Local energies for the four-state quantum Potts model on a square

The bonds ⟨ij⟩ are 1–2, 1–4, 2–3, 3–4. Each site has one of four colours. A bond with equal colours has energy J, and each change of one site's colour has amplitude −h. Enclose the lowest eigenvalue E₀ for
  (a) J = −4; h = 1
  (b) J = 3; h = 1
  (c) J = 2; h = 1

Bounds are rounded outwards (lower ones down, upper ones up). Percentages come from the rounded numbers as printed.

(a) No off-diagonal element is positive, so by Perron–Frobenius some ground state is nonnegative and has every symmetry. Up to the site permutations (1 2 3 4) and (1 3), and renaming the colours, the amplitudes (with their weights) are ψ₁ on AAAA (4), ψ₂ on AAAB (48), ψ₃ on AABB (24), ψ₄ on AABC (96), ψ₅ on ABAB (12), ψ₆ on ABAC (48), ψ₇ on ABCD (24). The weight w counts the configurations that share an amplitude. H is symmetric for the squared norm Σ wψ², and ⟨H⟩ = Σ wψ(Hψ)/Σ wψ². On the amplitudes, H acts as
  (Hψ)₁ = −16ψ₁ − 12ψ₂
  (Hψ)₂ = −ψ₁ − 10ψ₂ − 2ψ₃ − 4ψ₄ − ψ₅ − 2ψ₆
  (Hψ)₃ = −4ψ₂ − 8ψ₃ − 8ψ₄
  (Hψ)₄ = −2ψ₂ − 2ψ₃ − 8ψ₄ − 2ψ₆ − 2ψ₇
  (Hψ)₅ = −4ψ₂ − 8ψ₆
  (Hψ)₆ = −2ψ₂ − 4ψ₄ − 2ψ₅ − 2ψ₆ − 2ψ₇
  (Hψ)₇ = −8ψ₄ − 4ψ₆
The row sums are −28, −20, −20, −16, −12, −12, −12, so E₀ ≥ −28 (Gershgorin).

For any positive ψ, the lowest level is a weighted average of the entry-by-entry ratios Hψ/ψ, as the overlap of ψ with that nonnegative ground state shows. So the least ratio is a lower bound (Barta), while ⟨H⟩ is an upper bound. ψ = (6, 2, 2, 1, 1, 1, 1) gives Hψ = (−120, −37, −32, −20, −16, −14, −12), with ratios −20, −18.5, −16, −20, −16, −14, −12. The least gives E₀ ≥ −20, and ⟨H⟩ = (−2880 − 3552 − 1536 − 1920 − 192 − 672 − 288)/(144 + 192 + 96 + 96 + 12 + 48 + 24) = −920/51 ≤ −18.0392.

ψ = (16, 4, 3, 2, 2, 2, 2) gives Hψ = (−304, −76, −56, −38, −32, −28, −24), with ratios of about −19, −19, −18.67, −19, −16, −14, −12. The least gives E₀ ≥ −19, and ⟨H⟩ = (−19456 − 14592 − 4032 − 7296 − 768 − 2688 − 1152)/(1024 + 768 + 216 + 384 + 48 + 192 + 96) = −568/31 ≤ −18.3225.

ψ = (80, 18, 13, 8, 7, 6, 5) gives Hψ = (−1496, −337, −240, −148, −120, −104, −88), with ratios of about −18.7, −18.72, −18.46, −18.5, −17.14, −17.33, −17.6. The least gives E₀ ≥ −337/18 ≥ −18.7223, and ⟨H⟩ = (−478720 − 291168 − 74880 − 113664 − 10080 − 29952 − 10560)/(25600 + 15552 + 4056 + 6144 + 588 + 1728 + 600) ≤ −18.5933.

Hence −18.7223 ≤ E₀ ≤ −18.5933, a gap of 5.0% of the trial energy's depth below the best unsymmetrized configuration (at −16). Numerically (uncertified) E₀ ≈ −18.6044, so the lower bound has 91% of the slack.

(b) Now
  (Hψ)₁ = 12ψ₁ − 12ψ₂
  (Hψ)₂ = −ψ₁ + 4ψ₂ − 2ψ₃ − 4ψ₄ − ψ₅ − 2ψ₆
  (Hψ)₃ = −4ψ₂ + 6ψ₃ − 8ψ₄
  (Hψ)₄ = −2ψ₂ − 2ψ₃ − ψ₄ − 2ψ₆ − 2ψ₇
  (Hψ)₅ = −4ψ₂ − 8ψ₆
  (Hψ)₆ = −2ψ₂ − 4ψ₄ − 2ψ₅ − 2ψ₆ − 2ψ₇
  (Hψ)₇ = −8ψ₄ − 4ψ₆
The row sums are 0, −6, −6, −9, −12, −12, −12, so E₀ ≥ −12.

ψ = (2, 3, 3, 4, 6, 6, 6) gives Hψ = (−12, −30, −26, −40, −60, −58, −56), with ratios of about −6, −10, −8.67, −10, −10, −9.67, −9.33. The least gives E₀ ≥ −10, and ⟨H⟩ = (−96 − 4320 − 1872 − 15360 − 4320 − 16704 − 8064)/(16 + 432 + 216 + 1536 + 432 + 1728 + 864) = −6342/653 ≤ −9.7120.

ψ = (20, 36, 34, 48, 73, 71, 69) gives Hψ = (−192, −351, −324, −468, −712, −690, −668), with ratios of about −9.6, −9.75, −9.53, −9.75, −9.75, −9.72, −9.68. The least gives E₀ ≥ −712/73 ≥ −9.7535, and ⟨H⟩ = (−15360 − 606528 − 264384 − 2156544 − 623712 − 2351520 − 1106208)/(1600 + 62208 + 27744 + 221184 + 63948 + 241968 + 114264) ≤ −9.7204.

Hence −9.7535 ≤ E₀ ≤ −9.7204, a gap of 0.34% of the trial energy's depth below the best unsymmetrized configuration (at 0). Numerically E₀ ≈ −9.7206, so the lower bound has over 99% of the slack.

(c) Now
  (Hψ)₁ = 8ψ₁ − 12ψ₂
  (Hψ)₂ = −ψ₁ + 2ψ₂ − 2ψ₃ − 4ψ₄ − ψ₅ − 2ψ₆
  (Hψ)₃ = −4ψ₂ + 4ψ₃ − 8ψ₄
  (Hψ)₄ = −2ψ₂ − 2ψ₃ − 2ψ₄ − 2ψ₆ − 2ψ₇
  (Hψ)₅ = −4ψ₂ − 8ψ₆
  (Hψ)₆ = −2ψ₂ − 4ψ₄ − 2ψ₅ − 2ψ₆ − 2ψ₇
  (Hψ)₇ = −8ψ₄ − 4ψ₆
The row sums are −4, −8, −8, −10, −12, −12, −12, so E₀ ≥ −12.

ψ = (3, 4, 4, 5, 6, 6, 6) gives Hψ = (−24, −41, −40, −50, −64, −64, −64), with ratios of about −8, −10.25, −10, −10, −10.67, −10.67, −10.67. The least gives E₀ ≥ −32/3 ≥ −10.6667, and ⟨H⟩ = (−288 − 7872 − 3840 − 24000 − 4608 − 18432 − 9216)/(36 + 768 + 384 + 2400 + 432 + 1728 + 864) = −5688/551 ≤ −10.3230.

ψ = (26, 39, 38, 48, 63, 62, 61) gives Hψ = (−260, −403, −388, −496, −652, −642, −632), with ratios of about −10, −10.33, −10.21, −10.33, −10.35, −10.35, −10.36. The least gives E₀ ≥ −632/61 ≥ −10.3607, and ⟨H⟩ = (−27040 − 754416 − 353856 − 2285568 − 492912 − 1910592 − 925248)/(2704 + 73008 + 34656 + 221184 + 47628 + 184512 + 89304) ≤ −10.3364.

Hence −10.3607 ≤ E₀ ≤ −10.3364, a gap of 0.24% of the trial energy's depth below the best unsymmetrized configuration (at 0). Numerically E₀ ≈ −10.3365, so the lower bound has over 99% of the slack.